A sum of squares for a Kitaev–Γ model on two triangles that share a side

Each site has a spin ½ with Pauli matrices X, Y, Z, and a string is a product of these. Enclose the lowest eigenvalue E₀ of
  (a) H = Z₁Z₂ + X₁X₃ + Y₂Y₃ + X₂X₄ + Z₃Z₄ − X₁Y₂ − Y₁X₂ − Y₁Z₃ − Z₁Y₃ − X₂Z₃ − Z₂X₃ − Y₂Z₄ − Z₂Y₄ − X₃Y₄ − Y₃X₄
  (b) H = −Y₁Y₂ − X₁X₃ − Z₂Z₃ − X₂X₄ − Y₃Y₄ + X₁Z₂ + Z₁X₂ + Y₁Z₃ + Z₁Y₃ + X₂Y₃ + Y₂X₃ + Y₂Z₄ + Z₂Y₄ + X₃Z₄ + Z₃X₄

Bounds are rounded outwards (lower ones down, upper ones up). Unless stated otherwise, percentages come from the rounded numbers as printed.

(a) Giving each term its own lowest eigenvalue, E₀ ≥ −15. The aim is to write the energy as a constant plus squares A†A, whose means cannot be negative. H is unchanged by the site permutation (1 4)(2 3). Average the ground state over the group that this generates, and write ≃ between operators that then have equal means. Then H ≃ 2Z₁Z₂ + 2X₁X₃ + Y₂Y₃ − 2X₁Y₂ − 2Y₁X₂ − 2Y₁Z₃ − 2Z₁Y₃ − 2Z₂X₃. In A†A, two strings with real coefficients leave a cross term only if they commute, and a relative factor i reverses that. Take
  A₁ = 9 + 5Z₁Z₂ + 5X₁X₃ − 5X₁Y₂ − 9Y₁X₂ − 9Y₁Z₃ − 5Z₁Y₃ + 9X₂Z₃ + 5iZ₁X₂X₃ − 5iX₁Z₂Z₃ − 5iZ₁Y₂Z₃ + 5iX₁X₂Y₃
    A₁†A₁ = 524 + 360Z₁Z₂ + 360X₁X₃ − 360X₁Y₂ − 324Y₁X₂ − 324Y₁Z₃ − 360Z₁Y₃ + 124X₂Z₃ − 200Z₂Y₃ − 200Y₂X₃ ≃ 524 + 360Z₁Z₂ + 360X₁X₃ − 360X₁Y₂ − 324Y₁X₂ − 324Y₁Z₃ − 360Z₁Y₃ + 124Z₂X₃ − 200Y₂Z₃ − 200Y₂X₃
  A₂ = 2X₃ + 6Y₂ + 9Y₃ + 5Z₃ − 2iY₁Z₂ − 8iX₂X₃ + 6iY₂X₃ + 8iZ₂Z₃ − 5iY₂Y₄
    A₂†A₂ = 339 + 24Y₂X₃ + 32Z₂Y₃ + 176Y₂Y₃ + 168Y₂Z₃ + 24Y₁X₂ − 240Z₂X₃ − 240X₂Z₃ + 176X₂Y₃ − 32Y₁Z₃ − 60X₃Y₄ ≃ 339 + 200Y₂X₃ + 200Y₂Z₃ + 176Y₂Y₃ − 36Y₁X₂ − 480Z₂X₃ − 32Y₁Z₃
Let W = A₁†A₁ + A₂†A₂, and compare it with the energy term by term:
operator | coefficient in W | in 180H
Z₁Z₂ | 360 | 360
X₁X₃ | 360 | 360
Y₂Y₃ | 176 | 180
X₁Y₂ | −360 | −360
Y₁X₂ | −324 − 36 = −360 | −360
Y₁Z₃ | −324 − 32 = −356 | −360
Z₁Y₃ | −360 | −360
Z₂X₃ | 124 − 480 = −356 | −360
Y₂Z₃ | −200 + 200 = 0 | 0
Y₂X₃ | −200 + 200 = 0 | 0
1 | 524 + 339 = 863 | 0
So 180H ≃ W − 863 + 4Y₂Y₃ − 4Y₁Z₃ − 4Z₂X₃. As ⟨W⟩ ≥ 0 and no string's mean exceeds 1 in size, E₀ ≥ (−863 − 4 − 4 − 4)/180 = −175/36 ≥ −4.8612.

For an upper bound, take these blocks side by side (unnormalized, with Z = 1 on ↑):
  6|↑⟩ + (2 − 3i)|↓⟩ on site 1, with ⟨X₁⟩ = 24/49, ⟨Y₁⟩ = −36/49, ⟨Z₁⟩ = 23/49
  (1 + i)|↑↑⟩ + (−3 − i)|↑↓⟩ + (−3 − i)|↓↑⟩ + 7|↓↓⟩ on sites 2 and 3, with ⟨X₂⟩ = ⟨X₃⟩ = −50/71, ⟨Y₂⟩ = ⟨Y₃⟩ = 18/71, ⟨Z₂⟩ = ⟨Z₃⟩ = −47/71, ⟨X₂Z₃⟩ = ⟨Z₂X₃⟩ = 34/71, ⟨Y₂Y₃⟩ = 6/71
  6|↑⟩ + (2 − 3i)|↓⟩ on site 4, with ⟨X₄⟩ = 24/49, ⟨Y₄⟩ = −36/49, ⟨Z₄⟩ = 23/49
A term's mean is the product of its parts' means in the blocks. This gives ⟨H⟩ = (23/49)·(−47/71) + (24/49)·(−50/71) + 6/71 + (−50/71)·(24/49) + (−47/71)·(23/49) − (24/49)·(18/71) − (−36/49)·(−50/71) − (−36/49)·(−47/71) − (23/49)·(18/71) − 34/71 − 34/71 − (18/71)·(23/49) − (−47/71)·(−36/49) − (−50/71)·(−36/49) − (18/71)·(24/49) ≤ −4.6783.

Hence −4.8612 ≤ E₀ ≤ −4.6783, a gap of 3.9% of the trial energy's depth below the spectrum's mean (at 0). Numerically (uncertified) E₀ ≈ −4.7345, so the lower bound has 69% of the slack. Of the unrounded lower bound's slack in the ground state, in shares rounded to add up, the squares in turn hold 1%, 62%, and the leftover terms 37%.

(b) Term by term, E₀ ≥ −15. Average as before. Then H ≃ −2Y₁Y₂ − 2X₁X₃ − Z₂Z₃ + 2X₁Z₂ + 2Z₁X₂ + 2Y₁Z₃ + 2Z₁Y₃ + 2Y₂X₃. Take
  A₁ = 4 − Z₂Z₃ − X₁Z₂ + 4Z₁X₂ + 3Y₁Z₃ + 2Z₁Y₃ + 3X₂Y₃ − Y₂X₃ − 2iX₁X₂Z₃ − 3iZ₁Z₂Z₃ − iX₁Y₂Y₃
    A₁†A₁ = 71 − 14Z₂Z₃ + 16X₁Z₂ + 32Z₁X₂ + 46Y₁Z₃ + 40Z₁Y₃ + 44X₂Y₃ − 14Y₂X₃ − 6Y₁Z₂ − 4X₁Y₂ − 16Y₁Y₂ − 28Y₂Z₃ + 24X₁X₃ + 16Z₂X₃ ≃ 71 − 14Z₂Z₃ + 16X₁Z₂ + 32Z₁X₂ + 46Y₁Z₃ + 40Z₁Y₃ + 30Y₂X₃ − 6Y₁Z₂ − 4X₁Y₂ − 16Y₁Y₂ − 28Y₂Z₃ + 24X₁X₃ + 16Z₂X₃
  A₂ = 2Y₁ + 2Z₂ − Z₃ + 3Y₃ − 7iX₂X₃ − 2iZ₂Y₃ − iY₂Y₃ + 2iZ₂X₄ + iY₂X₄ + 8iX₃X₄ − 3iX₂Z₄ + 3iZ₃Z₄
    A₂†A₂ = 159 + 8Y₁Z₂ − 4Y₁Z₃ + 12Y₁Y₃ − 18Z₂Z₃ + 12Z₂Y₃ + 46Y₂X₃ − 18X₂Y₃ − 108X₂X₄ + 12Y₂Z₄ + 36Z₂X₃ + 6Y₃X₄ − 60X₂Z₃ + 48Z₃X₄ + 24X₃Z₄ + 28Y₂Z₃ − 12Y₂Y₄ + 6Z₂Y₄ − 48Y₃Y₄ ≃ 159 + 8Y₁Z₂ + 2Y₁Z₃ − 18Z₂Z₃ + 40Y₂Z₃ + 28Y₂X₃ − 108X₁X₃ + 12Z₁Y₃ − 24Z₂X₃ + 6X₁Y₂ + 48X₁Z₂ + 24Z₁X₂ − 48Y₁Y₂
Let W = 3A₁†A₁ + 2A₂†A₂:
operator | in W | in 72H
Y₁Y₂ | 3·(−16) + 2·(−48) = −144 | −144
X₁X₃ | 3·24 + 2·(−108) = −144 | −144
Z₂Z₃ | 3·(−14) + 2·(−18) = −78 | −72
X₁Z₂ | 3·16 + 2·48 = 144 | 144
Z₁X₂ | 3·32 + 2·24 = 144 | 144
Y₁Z₃ | 3·46 + 2·2 = 142 | 144
Z₁Y₃ | 3·40 + 2·12 = 144 | 144
Y₂X₃ | 3·30 + 2·28 = 146 | 144
Y₁Z₂ | 3·(−6) + 2·8 = −2 | 0
X₁Y₂ | 3·(−4) + 2·6 = 0 | 0
Y₂Z₃ | 3·(−28) + 2·40 = −4 | 0
Z₂X₃ | 3·16 + 2·(−24) = 0 | 0
1 | 3·71 + 2·159 = 531 | 0
So 72H ≃ W − 531 + 6Z₂Z₃ + 2Y₁Z₃ − 2Y₂X₃ + 2Y₁Z₂ + 4Y₂Z₃. Thus E₀ ≥ (−531 − 6 − 2 − 2 − 2 − 4)/72 = −547/72 ≥ −7.5973.

For an upper bound, start from the state with X₁Z₂ = Z₃X₄ = −1, Y₁Y₂ = Y₃Y₄ = 1. With c = cos θ and s = sin θ, U = exp(iθG/2) has U†PU = cP + i·sPG if P anticommutes with G. Apply U in turn for
  G = Y₁X₃Y₄, c₁ = 24/25, s₁ = 7/25
  G = X₁Y₃X₄, c₂ = 24/25, s₂ = 7/25
  G = Y₁Z₂X₄, c₃ = 24/25, s₃ = 7/25
  G = Z₂Z₃Z₄, c₄ = 24/25, s₄ = −7/25
Only products of the fixed strings have nonzero means in the starting state, so ⟨Y₁Y₂⟩ = c₂c₃c₄ = 13824/15625, ⟨X₁X₃⟩ = s₂c₃c₄ = 4032/15625, ⟨Z₂Z₃⟩ = ⟨X₂Y₃⟩ = ⟨Y₂X₃⟩ = 0, ⟨X₂X₄⟩ = c₂s₃ = 168/625, ⟨Y₃Y₄⟩ = c₁c₂c₃ = 13824/15625, ⟨X₁Z₂⟩ = −c₁c₃ = −576/625, ⟨Z₁X₂⟩ = −c₁c₂c₄ = −13824/15625, ⟨Y₁Z₃⟩ = −s₁ = −7/25, ⟨Z₁Y₃⟩ = −s₁s₂c₃c₄ = −28224/390625, ⟨Y₂Z₄⟩ = s₃s₄ = −49/625, ⟨Z₂Y₄⟩ = c₂s₄ = −168/625, ⟨X₃Z₄⟩ = −c₁c₃c₄ = −13824/15625, ⟨Z₃X₄⟩ = −c₂c₄ = −576/625. This gives ⟨H⟩ = −13824/15625 − 4032/15625 − 168/625 − 13824/15625 − 576/625 − 13824/15625 − 7/25 − 28224/390625 − 49/625 − 168/625 − 13824/15625 − 576/625 ≤ −6.6084.

Hence −7.5973 ≤ E₀ ≤ −6.6084, a gap of 15% of the trial energy's depth below the spectrum's mean (at 0). Numerically E₀ ≈ −7.0896, so the lower bound has 51% of the slack. The squares hold 18%, 42%, and the leftover terms 40%.